Quantum Max Cut on a ring of 14

On 14 qubits, hᵢⱼ = (1 − SWAPᵢⱼ)/2 projects on a singlet. Bound the top eigenvalue λ of Σ hᵢⱼ over the 14 edges 1–2, 1–14, 2–3, 3–4, 4–5, 5–6, 6–7, 7–8, 8–9, 9–10, 10–11, 11–12, 12–13, 13–14.

Bounds are rounded outwards (lower ones down, upper ones up). Percentages come from the printed bounds, and the share of λ that the matching achieves is rounded down.

Any state's score bounds λ from below. A maximum cut, {1,3,5,7,9,11,13} | {2,4,6,8,10,12,14}, takes every edge, and scores 14/2 as a product state. Singlets on the matching 1–14, 2–3, 4–5, 6–7, 8–9, 10–11, 12–13 leave 1/4 on the other edges, and score 7 + 7/4 = 8.75.

From above, a star of d edges has Σh ≤ (d+1)/2, so the positive parts of 2⟨h⟩ − 1 form a fractional matching. Its dual, yᵢ + yⱼ ≥ 1 with y = 1 on {2,4,6,8,10,12,14} (0 elsewhere), gives λ ≤ (14 + 7)/2 = 10.5.

Squares of Hermitian operators are nonnegative, and expand by h² = h and {hᵢⱼ, hᵢₖ} = (hᵢⱼ + hᵢₖ − hⱼₖ)/2. Images are under the 28 symmetries generated by (2 14)(3 13)(4 12)(5 11)(6 10)(7 9) and (1 2 3 4 5 6 7 8 9 10 11 12 13 14).
  (3 − 2(h₁,₂ + h₁,₁₄))² = 9 − 6(h₁,₂ + h₁,₁₄) − 2h₂,₁₄, weight 1, 14 images
The weighted sum is ≥ 0, with constant 14×9 = 126. Dropping non-edges, each coefficient of −h should reach 12:
  14 edges like 1–2: 2×6 = 12
So λ ≤ 126/12 = 10.5.

Diagonalization certifies 9.76354 ≤ λ ≤ 9.76355. Measured from the lower end, the stars are 7.5% off and these squares 7.5%. At level k of a hierarchy, a semidefinite program finds the best sum of squares of degree-k polynomials in Paulis or swaps:
  Pauli level 1 (7 moments): λ ≤ 14.0001, 43% off
  swap level 1 (145 moments, 0.1 s): λ ≤ 9.9469, 1.9% off
  Pauli level 2 (145 moments, 0.2 s): λ ≤ 9.7720, 0.087% off
  swap level 1 plus products of two edges (315 moments, 0.2 s): λ ≤ 9.76403, 0.0050% off

Uncertified ⟨h⟩ at swap level 1 (in brackets, the top eigenstate), for one edge of each symmetry class: 0.71 (0.70) on 1–2.

Total spin 7 scores 0. For each lower total spin S, the top eigenvalue, and its bound from swap level 1 with ⟨hS²⟩ = S(S+1)⟨h⟩ imposed:
  S = 6, irrep [13,1], dimension 14 − 1 = 13: 2; bound 2.202
  S = 5, irrep [12,2], dimension 91 − 14 = 77: 3.942; bound 4.401
  S = 4, irrep [11,3], dimension 364 − 91 = 273: 5.752; bound 6.384
  S = 3, irrep [10,4], dimension 1001 − 364 = 637: 7.343; bound 8.008
  S = 2, irrep [9,5], dimension 2002 − 1001 = 1001: 8.614; bound 9.145
  S = 1, irrep [8,6], dimension 3003 − 2002 = 1001: 9.456; bound 9.808
  S = 0, irrep [7,7], dimension 3432 − 3003 = 429: 9.764; bound 9.947
Only S = 0 and 1 have bounds reaching λ.

By the printed squares alone, the matching achieves 8.75/10.5 ≥ 83.3% of λ.